He₄⁶⁺ as an even chain: a lower bound from the local energy of a Jastrow function, built term by term from a shortlist

Two electrons move around these fixed nuclei, with positions (x, y, z) in bohr:
  1: charge 2 at (0, 0, −0.9)
  2: charge 2 at (0, 0, −0.3)
  3: charge 2 at (0, 0, 0.3)
  4: charge 2 at (0, 0, 0.9)
E is the ground-state energy. In atomic units, without the constant repulsion between the nuclei, H = −∇²/2 + V, where ∇ acts on the coordinates of both electrons, u is the distance between them, and V is 1/u plus the sum over electrons and nuclei of −(charge)/(distance). Write Δ for ∇².
A variational calculation with many Gaussians gives −18.845, a little above E (computed). The task is to prove a lower bound without a basis set.

Terms that are alike share a coefficient, and are written as sums:
  Σ is over all the nuclei
  Σ_A is over nuclei 1 and 4
  Σ_B is over nuclei 2 and 3
  Σ_K is over the pairs (1, 2) and (4, 3), 0.60 apart
  Σ_L is over the pair (2, 3), 0.60 apart
Inside a sum, a is an electron's distance from the first nucleus and b from the second. So |∇a| = 1 and Δa = 2/a, and c = ∇a·∇b is the cosine of the angle between the directions to the two nuclei. Also r² = x² + y² + z². A term for one electron stands for its sum over both.
Terms for both electrons depend on u and, inside a sum, on the electrons' distances a₁ and a₂ from the nucleus, on Hylleraas's coordinates s = a₁ + a₂ and t = a₁ − a₂, and on the scalar product h of their positions measured from it. In those terms p = a₁a₂, and c is instead h/p, the cosine of the angle between the electrons. Then
  |∇s|² = 2, |∇t|² = 2, |∇u|² = 2, |∇h|² = (s² + t²)/2, ∇s·∇t = 0, ∇s·∇u = s(1 − c)/u, ∇s·∇h = sc, ∇t·∇u = t(1 + c)/u, ∇t·∇h = −tc, ∇u·∇h = −u, Δs = 2s/p, Δt = −2t/p, Δu = 4/u, Δh = 0.
They may also use w = z/(0.3 + r²), with a subscript for the electron.

The local energy of φ = exp(−S) is
  W = Hφ/φ = V + ΔS/2 − |∇S|²/2.
For any state ψ, integration by parts gives ⟨ψ|H − W|ψ⟩ = ∫|∇ψ − ψ∇φ/φ|²/2 ≥ 0, so E ≥ inf W (Barta's inequality). Here S must be finite inside the region. It may have cusps, but no kink across a surface, which would add a delta function to W. W is concave in the coefficients of S, so optimizing them is a convex problem with one constraint for each configuration, and only a few constraints are active. Adding a multiple of f to S changes W at the rate Δf/2 − ∇S·∇f. It can raise the best bound by at most its coefficient times the sum of these rates, weighted by the active constraints' Lagrange multipliers. Limits are for ε → 0⁺. Where W diverges, the constraint is that its leading coefficient is not negative, and the rates are those of that coefficient. The rates use the printed coefficients. Multipliers and optimized values are only computed. The multipliers add up to 1, apart from those where W diverges, and negligible ones are left out. “Proved” means that W ≥ the bound was verified for all configurations by interval arithmetic on boxes, with 1/r as a coordinate far away, and with each pole bounded through its coefficient. In six dimensions that is costly, so only the last S is proved. To keep it affordable, the optimization holds the coefficient of each pole at a nucleus above 0.024, and that of 1/u above 0.15. The proved bound is rounded down, and the gaps and the final percentage come from the printed energies.

Start with S = α Σ_A(a) + β Σ_B(a), a product of orbitals on all the nuclei. W's poles at the nuclei must not be negative, so α ≥ 2 and β ≥ 2. But far away all the ∇a are parallel, so |∇S|² tends to at least 128, and the best bound is only −64. S needs each cusp only near its own nucleus.

The first new term comes from a scan of logarithms and reciprocals of sums over the nuclei, with constants sized from the charges and the variational calculation. Every candidate in turn is added, with all the coefficients roughly optimized, and one is picked by how much of the gap to the computed E it closes, with a penalty for its length. The other candidates shown are sampled afterwards, favouring those that gain, but leaving out any that beat it or nearly tie.

Round 1. About 40 candidates are tried for a term γf, including these:
  f = ln(Σ(1/(1 + a²))), for which, with m for the sum, ∇m = Σ((−2a/(1 + a²)²)∇a), Δm = Σ(8a²/(1 + a²)³ − 6/(1 + a²)²) and Δf = Δm/m − |∇m|²/m².
  f = ln(0.5 Σ_A(exp(−2a)) + Σ_B(exp(−2a))).
  f = ln(0.7 Σ_A(exp(−4a)) + Σ_B(exp(−4a))).
With all the coefficients optimized again:
  f | best γ | bound
  ln(Σ(1/(1 + a²))) | no gain (meaning under about 1% of what is left to gain)
  ln(0.5 Σ_A(exp(−2a)) + Σ_B(exp(−2a))) | −1.6 | −19.7
  ln(0.7 Σ_A(exp(−4a)) + Σ_B(exp(−4a))) | −0.50 | −20.7
Keep ln(0.5 Σ_A(exp(−2a)) + Σ_B(exp(−2a))), so that S = α Σ_A(a) + β Σ_B(a) + γ ln(0.5 Σ_A(exp(−2a)) + Σ_B(exp(−2a))).
Refined further, the optimum has γ ≈ −1.64, β ≈ −0.0415 and α ≈ 0.305, and before rounding gives inf W ≈ −19.77 (computed), which leaves a gap of 0.93 to the computed E.
At the optimum, the active constraints are:
  (1) electron 1 at (0.209, 0.002, −0.143), 0.26 from nucleus 2; electron 2 at (−0.304, 0, 0.924), 0.30 from nucleus 4; u ≈ 1.2: multiplier 0.89
  (2) electron 1 at (0.35, 0, −0.36), 0.36 from nucleus 2; electron 2 at (−0.35, 0, 0.36), 0.36 from nucleus 3; u ≈ 1.0: multiplier 0.11

Later terms often gain nothing until others are there, so a larger search, which is not shown, first makes a shortlist. From about 220 simple terms, sized in the same way, it adds many to S, picking each to reduce the mean square of W's shortfall below a goal near the computed E. It then drops the least useful of them until nine are left, and repeats the adding and dropping twice more.
The later rounds go back to the S of round 1, and only decide in what order to add these terms, and when to stop. Each optimizes roughly with every unused one, then fully with the three that look best, and keeps the best of those. Their pairs are tried too, and the best pair is kept instead if it does clearly better and none of the three gains much alone. Only then are the pairs shown, without near-ties. A few other terms are drawn at random for comparison. They are never kept, and are left out if they nearly tie with the best of the three, or beat it.

Round 2. The shortlist has nine candidates for a term δf, and these look best:
  f = Σ(ln(2 + s + u)), Δf = Σ(4/(u(2 + s + u)) + 2s/(p(2 + s + u)) − 4/(2 + s + u)² − 2s(1 − c)/(u(2 + s + u)²)).
  f = Σ_L(ab/(0.1 + a + b)), Δf = Σ_L(2a/(b(0.1 + a + b)) + 2b/(a(0.1 + a + b)) + 2c/(0.1 + a + b) − 2a(2 + c)/(0.1 + a + b)² − 2b(2 + c)/(0.1 + a + b)² + 4ab(1 + c)/(0.1 + a + b)³).
  f = ln(Σ(1/(1 + a²))).
Others, for comparison:
  f = ln(2 Σ_A(exp(−2a)) + Σ_B(exp(−2a))).
  f = Σ_B(ln(1 + a)), Δf = Σ_B(2/(a(1 + a)) − 1/(1 + a)²).
  f = ln(Σ(1/(1 + a)⁴)), for which, with m for the sum, ∇m = Σ((−4/(1 + a)⁵)∇a), Δm = Σ(20/(1 + a)⁶ − 8/(a(1 + a)⁵)) and Δf = Δm/m − |∇m|²/m².
With all the coefficients optimized again:
  f | rates at (1), (2) | weighted sum | best δ | bound
  Σ(ln(2 + s + u)) | −2.1, −3.4 | −2.2 | −0.23 | −19.59
  Σ_L(ab/(0.1 + a + b)) | −0.60, −0.53 | −0.59 | −0.17 | −19.70
  ln(Σ(1/(1 + a²))) | −0.58, −0.18 | −0.54 | −0.29 | −19.65
  ln(2 Σ_A(exp(−2a)) + Σ_B(exp(−2a))) | −0.85, 1.7 | −0.57 | −0.042 | −19.76
  Σ_B(ln(1 + a)) | 0.074, −1.4 | −0.088 | −0.21 | −19.75
  ln(Σ(1/(1 + a)⁴)) | 0.43, 4.2 | 0.84 | 0.096 | −19.69
Keep Σ(ln(2 + s + u)), so that S = α Σ_A(a) + β Σ_B(a) + γ ln(0.5 Σ_A(exp(−2a)) + Σ_B(exp(−2a))) + δ Σ(ln(2 + s + u)).
Refined further, the optimum has δ ≈ −0.223, γ ≈ −1.58, β ≈ 0.0828 and α ≈ 0.409, and before rounding gives inf W ≈ −19.59 (computed), which leaves a gap of 0.75.
At the optimum, the active constraints are:
  (1) electron 1 at (0.24, 0, −0.16), 0.28 from nucleus 2; electron 2 at (0.3, 0, 0.93), 0.30 from nucleus 4; u ≈ 1.1: multiplier 0.95
  (2) electron 1 at (0.16, 0, 0.2), 0.19 from nucleus 3; electron 2 at (0.16, 0, −0.2), 0.19 from nucleus 2; u ≈ 0.40: multiplier 0.05

Round 3. The shortlist has eight candidates for a term ηf, and these look best:
  f = Σ_A(t²/(0.5 + u)²), Δf = Σ_A(4/(0.5 + u)² − 4t²/(p(0.5 + u)²) − 8t²(2 + c)/(u(0.5 + u)³) + 12t²/(0.5 + u)⁴).
  f = Σ_B(h/(0.5 + s)²), Δf = Σ_B(−4hs/(p(0.5 + s)³) − 4sc/(0.5 + s)³ + 12h/(0.5 + s)⁴).
  f = ln(Σ(1/(1 + a²))).
Others, for comparison:
  f = z²/(0.2 + r²), Δf = 2/(0.2 + r²) − 14z²/(0.2 + r²)² + 8r²z²/(0.2 + r²)³.
  f = Σ_B(1/((1 + a₁²)(1 + a₂²))).
With all the coefficients optimized again:
  f | rates at (1), (2) | weighted sum | best η | bound
  Σ_A(t²/(0.5 + u)²) | −1.4, −4.6 | −1.6 | −0.11 | −19.444
  Σ_B(h/(0.5 + s)²) | −0.66, −2.8 | −0.77 | −0.21 | −19.440
  ln(Σ(1/(1 + a²))) | −0.38, −2.6 | −0.49 | −0.31 | −19.494
  z²/(0.2 + r²) | 0.89, 2.7 | 0.98 | 0.025 | −19.576
  Σ_B(1/((1 + a₁²)(1 + a₂²))) | 0.61, −5.4 | 0.31 | 0.087 | −19.573
Keep Σ_B(h/(0.5 + s)²), so that S = α Σ_A(a) + β Σ_B(a) + γ ln(0.5 Σ_A(exp(−2a)) + Σ_B(exp(−2a))) + δ Σ(ln(2 + s + u)) + η Σ_B(h/(0.5 + s)²).
Refined further, the optimum has η ≈ −0.206, δ ≈ −0.255, γ ≈ −1.62, β ≈ 0.0596 and α ≈ 0.404, and before rounding gives inf W ≈ −19.44 (computed), which leaves a gap of 0.60.
At the optimum, the active constraints are:
  (1) electron 1 at (0.21, 0, −0.14), 0.26 from nucleus 2; electron 2 at (0.29, 0, 0.83), 0.30 from nucleus 4; u ≈ 0.97: multiplier 0.55
  (2) electron 1 at (0.19, 0, −0.14), 0.25 from nucleus 2; electron 2 at (−0.31, 0, 0.67), 0.39 from nucleus 4; u ≈ 0.95: multiplier 0.32
  (3) electron 1 at (0, 0, 1.19), 0.29 from nucleus 4; electron 2 at (0.8/ε, 0, 0.6/ε), far away: multiplier 0.07
  (4) electron 1 at (0.01, 0, −1.2), 0.30 from nucleus 1; electron 2 at (0.01, 0, 1.2), 0.30 from nucleus 4; u ≈ 2.4: multiplier 0.06

Round 4. The shortlist has seven candidates for a term ζf, and these look best:
  f = ln(Σ(1/(1 + a²))).
  f = Σ_L(ab/(0.1 + a + b)).
  f = Σ_A(t²/(0.5 + u)²).
Others, for comparison:
  f = Σ_L(1/(a + b)), Δf = Σ_L(−2/(a(a + b)²) − 2/(b(a + b)²) + 4(1 + c)/(a + b)³).
  f = Σ_B(t⁴/(0.5 + s)⁴), Δf = Σ_B(24t²/(0.5 + s)⁴ − 8t⁴/(p(0.5 + s)⁴) − 8st⁴/(p(0.5 + s)⁵) + 40t⁴/(0.5 + s)⁶).
  f = Σ(u/(2 + s)²), Δf = Σ(4/(u(2 + s)²) − 4s(1 − c)/(u(2 + s)³) − 4su/(p(2 + s)³) + 12u/(2 + s)⁴).
With all the coefficients optimized again:
  f | rates at (1), (2), (3), (4) | weighted sum | best ζ | bound
  ln(Σ(1/(1 + a²))) | −1.0, −1.4, 1.5, 2.6 | −0.74 | −0.22 | −19.33
  Σ_L(ab/(0.1 + a + b)) | −0.32, 0.030, −3.8, −3.1 | −0.62 | −0.14 | −19.39
  Σ_A(t²/(0.5 + u)²) | −2.4, −0.13, 0, 2.3 | −1.2 | −0.069 | −19.38
  Σ_L(1/(a + b)) | −0.90, −2.2, 1.5, 2.7 | −0.93 | no gain
  Σ_B(t⁴/(0.5 + s)⁴) | 0.24, 0.24, 0, 0.15 | 0.22 | 0.13 | −19.42
  Σ(u/(2 + s)²) | 0.089, −0.63, 0, −0.35 | −0.17 | −0.12 | −19.43
Keep ln(Σ(1/(1 + a²))), so that S = α Σ_A(a) + β Σ_B(a) + γ ln(0.5 Σ_A(exp(−2a)) + Σ_B(exp(−2a))) + δ Σ(ln(2 + s + u)) + η Σ_B(h/(0.5 + s)²) + ζ ln(Σ(1/(1 + a²))).
Refined further, the optimum has ζ ≈ −0.215, η ≈ −0.21, δ ≈ −0.265, γ ≈ −1.62, β ≈ 0.024 and α ≈ 0.369, and before rounding gives inf W ≈ −19.33 (computed), which leaves a gap of 0.49.
At the optimum, the active constraints are:
  (1) electron 1 at (0.31, 0, −0.26), 0.31 from nucleus 2; electron 2 at (−0.48, 0, 0.61), 0.56 from nucleus 4; u ≈ 1.2: multiplier 0.45
  (2) electron 1 at (0.31, 0, −0.22), 0.32 from nucleus 2; electron 2 at (0.43, 0, 0.89), 0.43 from nucleus 4; u ≈ 1.1: multiplier 0.42
  (3) electron 1 at (0, 0, 0.16), 0.14 from nucleus 3; electron 2 at (0, 0, −0.16), 0.14 from nucleus 2; u ≈ 0.32: multiplier 0.11
  (4) electron 1 at (0.51, 0, −0.99), 0.52 from nucleus 1; electron 2 at (0.51, 0, 0.99), 0.52 from nucleus 4; u ≈ 2.0: multiplier 0.02
  (5) electron 1 at (ε², 0, 0.9), on nucleus 4; electron 2 at (0.9ε, 0, 0.9 + 0.5ε), on nucleus 4; u → 0: ε²W → α − 1.1γ + 0.5δ − 2 (to three digits), multiplier 0.76

Round 5. The shortlist has six candidates for a term κf, and these look best:
  f = Σ_B(t²u/(1 + s)³), Δf = Σ_B(4t²(2 + c)/(u(1 + s)³) + 4u/(1 + s)³ − 4t²u/(p(1 + s)³) + 6st²(c − 1)/(u(1 + s)⁴) − 6st²u/(p(1 + s)⁴) + 24t²u/(1 + s)⁵).
  f = ln(Σ(1/(0.2 + a)⁴)), for which, with m for the sum, ∇m = Σ((−4/(0.2 + a)⁵)∇a), Δm = Σ(20/(0.2 + a)⁶ − 8/(a(0.2 + a)⁵)) and Δf = Δm/m − |∇m|²/m².
  f = w₁w₂.
Others, for comparison:
  f = Σ_K((a − b)³), Δf = Σ_K(−6a²/b + 30a + 6b²/a − 30b − 12ac + 12bc).
  f = Σ_A(t²/(1 + u)²), Δf = Σ_A(4/(1 + u)² − 4t²/(p(1 + u)²) − 8t²(2 + c)/(u(1 + u)³) + 12t²/(1 + u)⁴).
  f = Σ_A(u²/(1 + s)³), Δf = Σ_A(12/(1 + s)³ − 12s(1 − c)/(1 + s)⁴ − 6su²/(p(1 + s)⁴) + 24u²/(1 + s)⁵).
With all the coefficients optimized again:
  f | rates at (1), (2), (3), (4), (5) | weighted sum | best κ | bound
  Σ_B(t²u/(1 + s)³) | 0.15, 0.26, 0.92, 0.32, 0 | 0.28 | 0.17 | −19.305
  ln(Σ(1/(0.2 + a)⁴)) | 17, 17, −77, 23, −20 | −8.4 | −0.0030 | −19.310
  w₁w₂ | 1.9, 1.5, 3.8, −1.1, 0 | 1.9 | 0.032 | −19.297
  Σ_K((a − b)³) | 0.992, 0.364, −15.2, −0.336, 1.08 | −0.26 | no gain
  Σ_A(t²/(1 + u)²) | 0.51, −0.64, 0.44, 0.74, 0 | 0.024 | no gain
  Σ_A(u²/(1 + s)³) | −0.354, 0.197, 0.683, 0.0356, 0 | −0.00072 | no gain
Some pairs, as κf + νg:
  f | g | best κ, ν | bound
  w₁w₂ | Σ_B(t²u/(1 + s)³) | 0.026, 0.17 | −19.28
  Σ_B(t²u/(1 + s)³) | ln(Σ(1/(0.2 + a)⁴)) | 0.16, −0.0031 | −19.29
  w₁w₂ | ln(Σ(1/(0.2 + a)⁴)) | 0.031, −0.000088 | −19.30
Keep w₁w₂ and Σ_B(t²u/(1 + s)³), so that S = α Σ_A(a) + β Σ_B(a) + γ ln(0.5 Σ_A(exp(−2a)) + Σ_B(exp(−2a))) + δ Σ(ln(2 + s + u)) + η Σ_B(h/(0.5 + s)²) + ζ ln(Σ(1/(1 + a²))) + κw₁w₂ + ν Σ_B(t²u/(1 + s)³).
Refined further, the optimum has ν ≈ 0.168, κ ≈ 0.0281, ζ ≈ −0.178, η ≈ −0.255, δ ≈ −0.314, γ ≈ −1.65, β ≈ 0.04 and α ≈ 0.355, and before rounding gives inf W ≈ −19.28 (computed), which leaves a gap of 0.44.
At the optimum, the active constraints are:
  (1) electron 1 at (0.05, 0, −0.03), 0.27 from nucleus 2; electron 2 at (−0.28, 0, 0.76), 0.31 from nucleus 4; u ≈ 0.86: multiplier 0.493
  (2) electron 1 at (0.55, 0, 0.78), 0.56 from nucleus 4; electron 2 at (0.55, 0, −0.77), 0.57 from nucleus 1; u ≈ 1.6: multiplier 0.35
  (3) electron 1 at (0.19, 0, −0.09), 0.28 from nucleus 2; electron 2 at (−0.59, 0, 1.19), 0.66 from nucleus 4; u ≈ 1.5: multiplier 0.13
  (4) electron 1 at (0, 0, 0.12), 0.18 from nucleus 3; electron 2 at (0, 0, −0.12), 0.18 from nucleus 2; u ≈ 0.24: multiplier 0.02
  (5) electron 1 at (0, 0, 1.3), 0.40 from nucleus 4; electron 2 at (0.7/ε, 0, −0.7/ε), far away: multiplier 0.007
  (6) electron 1 at (ε², 0, 0.9), on nucleus 4; electron 2 at (0.8ε, 0, 0.9 + 0.6ε), on nucleus 4; u → 0: ε²W → α − 1.1γ + 0.5δ − 2 (to three digits), multiplier 0.84

Round 6. The shortlist has four candidates for a term τf, and these look best:
  f = Σ_A(t²/(0.5 + u)²).
  f = Σ_L(ab/(0.1 + a + b)).
  f = Σ_A(t⁴/(0.5 + s)⁴), Δf = Σ_A(24t²/(0.5 + s)⁴ − 8t⁴/(p(0.5 + s)⁴) − 8st⁴/(p(0.5 + s)⁵) + 40t⁴/(0.5 + s)⁶).
Others, for comparison:
  f = ln(Σ(a)), for which, with m for the sum, ∇m = Σ((1)∇a), Δm = Σ(2/a) and Δf = Δm/m − |∇m|²/m².
  f = Σ_A(1/((0.3 + a₁²)(0.3 + a₂²))).
With all the coefficients optimized again:
  f | rates at (1), (2), (3), (4), (5), (6) | weighted sum | best τ | bound
  Σ_A(t²/(0.5 + u)²) | −1.5, 0.61, 0.32, −2.5, 0, 0 | −0.53 | no gain
  Σ_L(ab/(0.1 + a + b)) | −0.12, −2.0, −1.2, 1.8, −3.8, 0 | −0.91 | −0.12 | −19.19
  Σ_A(t⁴/(0.5 + s)⁴) | 0.52, 0.72, 0.12, 0.057, 0, 0 | 0.53 | 0.057 | −19.25
  ln(Σ(a)) | 3.1, −3.5, −0.13, 8.5, −2.7, 0.28 | 0.67 | 0.18 | −19.21
  Σ_A(1/((0.3 + a₁²)(0.3 + a₂²))) | −6.7, 5.4, 6.4, −0.096, 0, 0 | −0.58 | no gain
Keep Σ_L(ab/(0.1 + a + b)), so that S = α Σ_A(a) + β Σ_B(a) + γ ln(0.5 Σ_A(exp(−2a)) + Σ_B(exp(−2a))) + δ Σ(ln(2 + s + u)) + η Σ_B(h/(0.5 + s)²) + ζ ln(Σ(1/(1 + a²))) + κw₁w₂ + ν Σ_B(t²u/(1 + s)³) + τ Σ_L(ab/(0.1 + a + b)).
Refined further, the optimum has τ ≈ −0.118, ν ≈ 0.172, κ ≈ 0.0296, ζ ≈ −0.159, η ≈ −0.249, δ ≈ −0.314, γ ≈ −1.66, β ≈ 0.0638 and α ≈ 0.347, and before rounding gives inf W ≈ −19.19 (computed), which leaves a gap of 0.35.
At the optimum, the active constraints with the largest multipliers, apart from those where W diverges, are:
  (1) electron 1 at (0.49, 0, 0.64), 0.55 from nucleus 4; electron 2 at (0.49, 0, −0.64), 0.55 from nucleus 1; u ≈ 1.3: multiplier 0.5393
  (2) electron 1 at (−0.15, 0, 0.68), 0.27 from nucleus 4; electron 2 at (0.01, 0, 0), 0.30 from nuclei 2 and 3; u ≈ 0.70: multiplier 0.27
  (3) electron 1 at (0.27, 0, −0.25), 0.27 from nucleus 2; electron 2 at (−0.45, 0, 0.7), 0.49 from nucleus 4; u ≈ 1.2: multiplier 0.15
  (4) electron 1 at (0.21, 0, 0.72), 0.28 from nucleus 4; electron 2 at (0.14, 0, −0.05), 0.29 from nucleus 2; u ≈ 0.77: multiplier 0.04

Round 7. The shortlist has three candidates for a term ξf:
  f = ln(Σ(1/(0.2 + a)⁴)).
  f = Σ_A(t²/(0.5 + u)²).
  f = Σ_A(t⁴/(0.5 + s)⁴).
Others, for comparison:
  f = ln(Σ(exp(−4a))), for which, with m for the sum, ∇m = Σ((−4 exp(−4a))∇a), Δm = Σ((16 − 8/a) exp(−4a)) and Δf = Δm/m − |∇m|²/m².
  f = z²/(0.05 + r²), Δf = 2/(0.05 + r²) − 14z²/(0.05 + r²)² + 8r²z²/(0.05 + r²)³.
With all the coefficients optimized again:
  f | best ξ | bound
  ln(Σ(1/(0.2 + a)⁴)) | no gain
  Σ_A(t²/(0.5 + u)²) | −0.055 | −19.15
  Σ_A(t⁴/(0.5 + s)⁴) | 0.076 | −19.17
  ln(Σ(exp(−4a))) | no gain
  z²/(0.05 + r²) | no gain
Keep Σ_A(t²/(0.5 + u)²), so that S = α Σ_A(a) + β Σ_B(a) + γ ln(0.5 Σ_A(exp(−2a)) + Σ_B(exp(−2a))) + δ Σ(ln(2 + s + u)) + η Σ_B(h/(0.5 + s)²) + ζ ln(Σ(1/(1 + a²))) + κw₁w₂ + ν Σ_B(t²u/(1 + s)³) + τ Σ_L(ab/(0.1 + a + b)) + ξ Σ_A(t²/(0.5 + u)²).
Refined further, the optimum has ξ ≈ −0.0555, τ ≈ −0.197, ν ≈ 0.172, κ ≈ 0.0419, ζ ≈ −0.129, η ≈ −0.181, δ ≈ −0.314, γ ≈ −1.71, β ≈ 0.0679 and α ≈ 0.294, and before rounding gives inf W ≈ −19.15 (computed), which leaves a gap of 0.31.
At the optimum, the active constraints with the largest multipliers, apart from those where W diverges, are:
  (1) electron 1 at (0.23, 0, −0.06), 0.33 from nucleus 2; electron 2 at (−0.33, 0, 0.68), 0.40 from nucleus 4; u ≈ 0.93: multiplier 0.42
  (2) electron 1 at (0.49, 0, 0.63), 0.56 from nucleus 4; electron 2 at (0.49, 0, −0.63), 0.56 from nucleus 1; u ≈ 1.3: multiplier 0.38
  (3) electron 1 at (0.39, 0, −0.19), 0.41 from nucleus 2; electron 2 at (0.41, 0, 0.77), 0.43 from nucleus 4; u ≈ 0.96: multiplier 0.12
  (4) electron 1 at (0, 0, −0.13), 0.17 from nucleus 2; electron 2 at (0, 0, 0.13), 0.17 from nucleus 3; u ≈ 0.26: multiplier 0.03

Round 8. The shortlist has two candidates for a term θf:
  f = Σ_A(t⁴/(0.5 + s)⁴).
  f = ln(Σ(1/(0.2 + a)⁴)).
Others, for comparison:
  f = (w₁ − w₂)²/(0.5 + u).
  f = Σ_A(ln(1 + a)), Δf = Σ_A(2/(a(1 + a)) − 1/(1 + a)²).
With all the coefficients optimized again:
  f | best θ | bound
  Σ_A(t⁴/(0.5 + s)⁴) | 0.092 | −19.12
  ln(Σ(1/(0.2 + a)⁴)) | −0.011 | −19.09
  (w₁ − w₂)²/(0.5 + u) | 0.0081 | −19.15
  Σ_A(ln(1 + a)) | −0.070 | −19.15
Keep ln(Σ(1/(0.2 + a)⁴)), so that S = α Σ_A(a) + β Σ_B(a) + γ ln(0.5 Σ_A(exp(−2a)) + Σ_B(exp(−2a))) + δ Σ(ln(2 + s + u)) + η Σ_B(h/(0.5 + s)²) + ζ ln(Σ(1/(1 + a²))) + κw₁w₂ + ν Σ_B(t²u/(1 + s)³) + τ Σ_L(ab/(0.1 + a + b)) + ξ Σ_A(t²/(0.5 + u)²) + θ ln(Σ(1/(0.2 + a)⁴)).
Refined further, the optimum has θ ≈ −0.011, ξ ≈ −0.0681, τ ≈ −0.223, ν ≈ 0.177, κ ≈ 0.0216, ζ ≈ −0.471, η ≈ −0.131, δ ≈ −0.277, γ ≈ −1.54, β ≈ 0.0911 and α ≈ 0.241, and before rounding gives inf W ≈ −19.094 (computed), which leaves a gap of 0.25.
At the optimum, the active constraints are:
  (1) electron 1 at (0.58, 0, −0.59), 0.65 from nucleus 2; electron 2 at (0.58, 0, 0.59), 0.65 from nucleus 3; u ≈ 1.2: multiplier 0.36
  (2) electron 1 at (−0.177, 0, 0.266), 0.18 from nucleus 3; electron 2 at (0.485, 0, −0.641), 0.55 from nucleus 1; u ≈ 1.1: multiplier 0.26
  (3) electron 1 at (0.14, 0, −0.04), 0.30 from nucleus 2; electron 2 at (−0.28, 0, 0.63), 0.39 from nucleus 4; u ≈ 0.79: multiplier 0.26
  (4) electron 1 at (0.036, 0, 0.417), 0.12 from nucleus 3; electron 2 at (0.221, 0, 0.769), 0.26 from nucleus 4; u ≈ 0.40: multiplier 0.12
  (5) electron 1 at (ε, 0, 0.3), on nucleus 3; electron 2 at (0.06, 0, −1.31), 0.41 from nucleus 1; u ≈ 1.6: εW → β − 1.34γ + 0.191δ − 0.562ν + 0.857τ − 19.8θ − 2 (to three digits), multiplier 0.16
  (6) electron 1 at (ε², 0, 0.9), on nucleus 4; electron 2 at (0.9ε, 0, 0.9 − 0.3ε), on nucleus 4; u → 0: ε²W → α − 1.1γ + 0.5δ − 19.9θ − 2 (to three digits), multiplier 0.17

Round 9. The shortlist has one candidate for a term ωf:
  f = Σ_A(t⁴/(0.5 + s)⁴).
Others, for comparison:
  f = Σ_B(h²/(2 + s)⁴), Δf = Σ_B((s² + t²)/(2 + s)⁴ − 8h²s/(p(2 + s)⁵) − 16hsc/(2 + s)⁵ + 40h²/(2 + s)⁶).
  f = ln(0.2 + r²), Δf = 6/(0.2 + r²) − 4r²/(0.2 + r²)².
  f = 1/(0.2 + r²), Δf = 8r²/(0.2 + r²)³ − 6/(0.2 + r²)².
With all the coefficients optimized again:
  f | rates at (1), (2), (3), (4), (5), (6) | weighted sum | best ω | bound
  Σ_A(t⁴/(0.5 + s)⁴) | 0.43, 0.33, 0.35, 0.30, 0, 0 | 0.37 | 0.11 | −19.066
  Σ_B(h²/(2 + s)⁴) | 0.0125, −0.00152, −0.0000913, −0.0246, 0, 0 | 0.0011 | no gain
  ln(0.2 + r²) | −7.3, 1.8, 9.8, −1.3, 0, 0 | 0.23 | no gain
  1/(0.2 + r²) | 12, −3.1, −42, 10, 0, 0 | −6.2 | −0.0046 | −19.077
Keep Σ_A(t⁴/(0.5 + s)⁴), so that S = α Σ_A(a) + β Σ_B(a) + γ ln(0.5 Σ_A(exp(−2a)) + Σ_B(exp(−2a))) + δ Σ(ln(2 + s + u)) + η Σ_B(h/(0.5 + s)²) + ζ ln(Σ(1/(1 + a²))) + κw₁w₂ + ν Σ_B(t²u/(1 + s)³) + τ Σ_L(ab/(0.1 + a + b)) + ξ Σ_A(t²/(0.5 + u)²) + θ ln(Σ(1/(0.2 + a)⁴)) + ω Σ_A(t⁴/(0.5 + s)⁴).
Refined further, the optimum has ω ≈ 0.11, θ ≈ −0.00926, ξ ≈ −0.0612, τ ≈ −0.225, ν ≈ 0.175, κ ≈ 0.0198, ζ ≈ −0.356, η ≈ −0.15, δ ≈ −0.296, γ ≈ −1.56, β ≈ 0.0977 and α ≈ 0.288, and before rounding gives inf W ≈ −19.066 (computed), which leaves a gap of 0.22.

With the coefficients rounded one at a time, optimizing the rest again, and with room left for the interval arithmetic,
  S = 0.263 Σ_A(a) + 0.096 Σ_B(a) − 1.57 ln(0.5 Σ_A(exp(−2a)) + Σ_B(exp(−2a))) − 0.3 Σ(ln(2 + s + u)) − 0.16 Σ_B(h/(0.5 + s)²) − 0.4 ln(Σ(1/(1 + a²))) + 0.02w₁w₂ + 0.2 Σ_B(t²u/(1 + s)³) − 0.23 Σ_L(ab/(0.1 + a + b)) − 0.06 Σ_A(t²/(0.5 + u)²) − 0.01 ln(Σ(1/(0.2 + a)⁴)) + 0.1 Σ_A(t⁴/(0.5 + s)⁴)
is proved to give E ≥ −19.09. Without the electrons' repulsion the energy would be −20.39 (computed), so the bound recovers about 84% of what the repulsion adds.